Three-index conditions on a few orbitals: HPSe, (10e, 8o)

The model geometry is Cs, with these bond lengths in Å: P–Se 2.07; P–H 1.45. Angle: H–P–Se 101°. H is the Coulomb Hamiltonian of 10 electrons in the 8 natural orbitals of a ¹A′ CASSCF/def2-TZVP solution, with 20 inner orbitals (15 a′, 5 a″) kept full. This finite model is defined by its integrals in double precision, and its lower bounds say nothing about the continuum.

Orbitals (Cs labels; main atomic weights):
1 (a′): in-plane π(P–Se); Se 4p 77%, P 3p 9%
2 (a′): σ(P–Se, P–H); P 3s 64%, Se 4p 19%
3 (a′): σ(P–H); P 3p 53%, H 1s 40%
4 (a′): σ(P–Se); Se 4p 53%, P 3p 40%
5 (a″): π(P–Se); Se 4p 58%, P 3p 41%
6 (a″): π*(P–Se); P 3p 57%, Se 4p 42%
7 (a′): σ*(P–Se); P 3p 46%, Se 4p 35%
8 (a′): σ*(P–H); H 1s 43%, P 3p 37%

The determinant Φ with occupations |22222000⟩ lies at −2741.1560 hartree. E is H's lowest singlet eigenvalue, in millihartree (mEh) from there, and −E will be called the correlation energy. On which orbitals must T1 and T2′ be imposed to mend the DQG lower bound?

Energy bounds are rounded outwards (lower ones down, upper ones up). The gaps and percentages that follow come from the printed numbers.

⟨H⟩ is linear in the one- and two-electron density matrices (the moments), so its minimum under conditions that every state obeys is a lower bound, here certified in interval arithmetic. The minimizing moments are called the optimum. With annihilators a, occupations n = a†a and their total N, ⟨B†B⟩ ≥ 0 for any linear combination B of monomials aa (D), a†a† (Q) or a†a (G). For aaa (T1) or a†aa (T2), the three-electron terms cancel in ⟨B†B + BB†⟩ ≥ 0. T2′ is ⟨B†B + CC†⟩ ≥ 0, where C is of type a†aa and B adds single annihilators to it. The moments are spin-invariant, and obey the sum rules ⟨X(N − 10)⟩ = ⟨XS_z⟩ = 0 for X = 1 or a†a.

Full CI (616 ¹A′ functions) gives a state Ψ with the leading weights |22222000⟩ 0.914, |22220200⟩ 0.040, |22211110⟩ 0.014, |22022002⟩ 0.0087, |22202020⟩ 0.0046, |20222200⟩ 0.0019 and occupations 1.995, 1.988, 1.974, 1.969, 1.896, 0.111, 0.035, 0.031. Ψ proves E ≤ −73.422 and is numerically exact, so a lower bound's gap to that is its own slack. DQG gives E ≥ −83.93 in 0.5 s, a gap of 10.508 mEh, or 14% of the correlation energy.

Restricted to k orbitals, T1 and T2′ are matrices with one row for each operator, or k(2k² − k + 1) spin-adapted rows. The DQG optimum, with (uncertified) occupations 1.987, 1.979, 1.964, 1.963, 1.883, 0.145, 0.044, 0.034, violates them by over 10⁻⁵ on 1 of the 28 pairs, 41 of the 56 triples and 70 of the 70 quadruples of orbitals. An eigenvalue is the least value of a condition's mean square over B with coefficients of norm 1. Each line below adds the conditions on one of the most violated sets to DQG, or on all sets of a size at once, as separate matrices.
orbitals | rows | lowest eigenvalue | E ≥ | DQG gap closed
{5,7} | 14 | −0.0012 | −83.93 | 0%
{3,4,7} | 48 | −0.0047 | −83.75 | 1.7%
{3,7,8} | 48 | −0.0037 | −83.72 | 2.0%
{4,6,7} | 48 | −0.0035 | −83.83 | 1.0%
{3,4,7,8} | 116 | −0.0064 | −83.16 | 7.3%
{2,3,7,8} | 116 | −0.0058 | −83.30 | 6.0%
{2,3,4,7} | 116 | −0.0054 | −83.59 | 3.2%
{1,2,3,8} | 116 | −0.0053 | −83.59 | 3.2%
all pairs | 392 | – | −83.93 | 0%
all triples | 2688 | – | −83.47 | 4.4%
all quadruples | 8120 | – | −81.49 | 23%

Now grow the best of those quadruples, 3 [σ(P–H)], 4 [σ(P–Se)], 7 [σ*(P–Se)] and 8 [σ*(P–H)], by adding each time the orbital that exposes the lowest eigenvalue. The DQG optimum violates T1 on the set. Take B₁ = a₇↓a₄↑a₃↑, B₂ = a₈↑a₄↓a₃↑ and B₃ = a₈↓a₄↑a₃↑ (braces are anticommutators).
rounded mean of | Ψ | DQG
{B₁†, B₁} = n₃↑n₄↑n₇↓ + (1−n₃↑)(1−n₄↑)(1−n₇↓) = 1 − n₃↑ − n₄↑ − n₇↓ + n₃↑n₄↑ + n₃↑n₇↓ + n₄↑n₇↓ | 0.00989 | 0.00909
{B₂†, B₂} = n₃↑n₄↓n₈↑ + (1−n₃↑)(1−n₄↓)(1−n₈↑) | 0.00404 | 0.00220
{B₃†, B₃} = n₃↑n₄↑n₈↓ + (1−n₃↑)(1−n₄↑)(1−n₈↓) | 0.00326 | 0.00112
{B₁†, B₂} = [n₃↑ + (1−n₃↑)]a†₄↑a†₇↓a₈↑a₄↓ = a†₄↑a†₇↓a₈↑a₄↓ | 0.00151 | 0.00203
{B₁†, B₃} = [n₃↑n₄↑ − (1−n₃↑)(1−n₄↑)]a†₇↓a₈↓ = −(1 − n₃↑ − n₄↑)a†₇↓a₈↓ | −0.00143 | −0.00314
{B₂†, B₃} = [n₃↑ + (1−n₃↑)]a†₄↓a†₈↑a₈↓a₄↑ = a†₄↓a†₈↑a₈↓a₄↑ | −0.00027 | 0.00034
For B = B₁ − B₂ + 2B₃, the last column gives ⟨B†B + BB†⟩ = 0.00909 + 0.00220 + 4×0.00112 − 2×0.00203 − 4×0.00314 − 4×0.00034 = −0.00221, against 0.01931 in Ψ.
The DQG optimum violates T2′ on the set. Take B₁ = a†₈↓a₈↑a₃↓ and B₂ = a†₇↓a₈↑a₃↓.
rounded mean of | Ψ | DQG
{B₁†, B₁} = n₃↓n₈↑(1−n₈↓) + (1−n₃↓)(1−n₈↑)n₈↓ = n₈↓ + n₃↓n₈↑ − n₃↓n₈↓ − n₈↑n₈↓ | 0.0038 | 0.0012
{B₂†, B₂} = n₃↓(1−n₇↓)n₈↑ + (1−n₃↓)n₇↓(1−n₈↑) | 0.0043 | −0.0001
{B₁†, B₂} = −[n₃↓n₈↑ − (1−n₃↓)(1−n₈↑)]a†₇↓a₈↓ = (1 − n₃↓ − n₈↑)a†₇↓a₈↓ | 0.0005 | 0.0019
The last column's −0.0001 for B₂ is already impossible, and the cross term makes it worse. For B = B₁ − B₂, ⟨B†B + BB†⟩ = 0.0012 − 0.0001 − 2×0.0019 = −0.0027, against 0.0071 in Ψ. With 116 rows on {3,4,7,8} (0.7 s), E ≥ −83.16: 7.3% of the DQG gap is closed.

Adding orbital 1, 2, 5 or 6 would expose an eigenvalue of −0.0040, −0.0059, −0.0032 or −0.0031, so 2 [σ(P–Se, P–H)] is next. The previous optimum violates T1 on the enlarged set. Take B₁ = a₇↑a₃↑a₂↑, B₂ = a₈↑a₄↑a₃↑ and B₃ = a₈↑a₃↑a₂↑.
rounded mean of | Ψ | optimum
{B₁†, B₁} = n₂↑n₃↑n₇↑ + (1−n₂↑)(1−n₃↑)(1−n₇↑) = 1 − n₂↑ − n₃↑ − n₇↑ + n₂↑n₃↑ + n₂↑n₇↑ + n₃↑n₇↑ | 0.0144 | 0.0156
{B₂†, B₂} = n₃↑n₄↑n₈↑ + (1−n₃↑)(1−n₄↑)(1−n₈↑) | 0.0030 | 0.0020
{B₃†, B₃} = n₂↑n₃↑n₈↑ + (1−n₂↑)(1−n₃↑)(1−n₈↑) | 0.0030 | 0.0015
{B₁†, B₂} = −[n₃↑ + (1−n₃↑)]a†₂↑a†₇↑a₈↑a₄↑ = −a†₂↑a†₇↑a₈↑a₄↑ | 0.0034 | 0.0055
{B₁†, B₃} = [n₂↑n₃↑ − (1−n₂↑)(1−n₃↑)]a†₇↑a₈↑ = −(1 − n₂↑ − n₃↑)a†₇↑a₈↑ | −0.0024 | −0.0040
{B₂†, B₃} = −[n₃↑n₈↑ − (1−n₃↑)(1−n₈↑)]a†₄↑a₂↑ = (1 − n₃↑ − n₈↑)a†₄↑a₂↑ | −0.0004 | −0.0001
For B = B₁ − 2B₂ + 2B₃, the last column gives ⟨B†B + BB†⟩ = 0.0156 + 4×0.0020 + 4×0.0015 − 4×0.0055 − 4×0.0040 + 8×0.0001 = −0.0076, against 0.0184 in Ψ.
The previous optimum violates T2′ on the enlarged set. Take B₁ = a†₈↓a₇↑a₂↑, B₂ = a†₂↓a₄↑a₂↑ and B₃ = a†₈↓a₈↑a₄↑.
rounded mean of | Ψ | optimum
{B₁†, B₁} = n₂↑n₇↑(1−n₈↓) + (1−n₂↑)(1−n₇↑)n₈↓ = n₈↓ + n₂↑n₇↑ − n₂↑n₈↓ − n₇↑n₈↓ | 0.01528 | 0.01677
{B₂†, B₂} = n₂↑(1−n₂↓)n₄↑ + (1−n₂↑)n₂↓(1−n₄↑) | 0.00238 | 0.00234
{B₃†, B₃} = n₄↑n₈↑(1−n₈↓) + (1−n₄↑)(1−n₈↑)n₈↓ | 0.00352 | 0.00206
{B₁†, B₂} = [n₂↑ + (1−n₂↑)]a†₂↓a†₇↑a₈↓a₄↑ = a†₂↓a†₇↑a₈↓a₄↑ | −0.00217 | −0.00273
{B₁†, B₃} = [(1−n₈↓) + n₈↓]a†₂↑a†₇↑a₈↑a₄↑ = a†₂↑a†₇↑a₈↑a₄↑ | −0.00341 | −0.00551
{B₂†, B₃} = −[n₄↑ + (1−n₄↑)]a†₂↑a†₈↓a₈↑a₂↓ = −a†₂↑a†₈↓a₈↑a₂↓ | 0.00049 | −0.00031
For B = B₁ + B₂ + 2B₃, the last column gives ⟨B†B + BB†⟩ = 0.01677 + 0.00234 + 4×0.00206 − 2×0.00273 − 4×0.00551 − 4×0.00031 = −0.00139, against 0.01572 in Ψ. With 230 rows on {2,3,4,7,8} (1.1 s), E ≥ −81.24: 26% of the DQG gap is closed.

Adding orbital 1, 5 or 6 would expose an eigenvalue of −0.0048, −0.0049 or −0.0036, so 5 [π(P–Se)] is next. The previous optimum violates T1 on the enlarged set. Take B₁ = a₇↓a₅↑a₄↑ and B₂ = a₇↑a₅↓a₄↑.
rounded mean of | Ψ | optimum
{B₁†, B₁} = n₄↑n₅↑n₇↓ + (1−n₄↑)(1−n₅↑)(1−n₇↓) = 1 − n₄↑ − n₅↑ − n₇↓ + n₄↑n₅↑ + n₄↑n₇↓ + n₅↑n₇↓ | 0.00815 | 0.00465
{B₂†, B₂} = n₄↑n₅↓n₇↑ + (1−n₄↑)(1−n₅↓)(1−n₇↑) | 0.00411 | 0.00249
{B₁†, B₂} = [n₄↑ + (1−n₄↑)]a†₅↑a†₇↓a₇↑a₅↓ = a†₅↑a†₇↓a₇↑a₅↓ | 0.00173 | 0.00386
In the last column the cross term's size exceeds the Cauchy–Schwarz limit √(0.00465×0.00249) = 0.00340. For B = B₁ − B₂, ⟨B†B + BB†⟩ = 0.00465 + 0.00249 − 2×0.00386 = −0.00058, against 0.00880 in Ψ.
The previous optimum violates T2′ on the enlarged set. Take B₁ = a†₅↓a₇↓a₃↑ and B₂ = a†₅↓a₈↓a₃↑.
rounded mean of | Ψ | optimum
{B₁†, B₁} = n₃↑(1−n₅↓)n₇↓ + (1−n₃↑)n₅↓(1−n₇↓) = n₅↓ − n₃↑n₅↓ + n₃↑n₇↓ − n₅↓n₇↓ | 0.0151 | 0.0121
{B₂†, B₂} = n₃↑(1−n₅↓)n₈↓ + (1−n₃↑)n₅↓(1−n₈↓) | 0.0030 | 0.0007
{B₁†, B₂} = [n₃↑(1−n₅↓) − (1−n₃↑)n₅↓]a†₇↓a₈↓ = (n₃↑ − n₅↓)a†₇↓a₈↓ | −0.0029 | −0.0043
In the last column the cross term's size exceeds the Cauchy–Schwarz limit √(0.0121×0.0007) = 0.0029. For B = B₁ + 2B₂, ⟨B†B + BB†⟩ = 0.0121 + 4×0.0007 − 4×0.0043 = −0.0023, against 0.0155 in Ψ. With 402 rows on {2,3,4,5,7,8} (1.5 s), E ≥ −80.83: 30% of the DQG gap is closed.

Adding orbital 1 or 6 would expose an eigenvalue of −0.0057 or −0.0089, so 6 [π*(P–Se)] is next. With 644 rows on {2,3,4,5,6,7,8} (3.8 s), E ≥ −78.29: 54% of the DQG gap is closed.

Orbital 1 [in-plane π(P–Se)] comes last. With 968 rows on {1,2,3,4,5,6,7,8} (12 s), E ≥ −73.786: 97% of the DQG gap is closed, and 0.364 mEh (0.50% of the correlation energy) is left.

So 7 of the 8 orbitals, with 67% of the rows, bring 56% of what all 8 gain.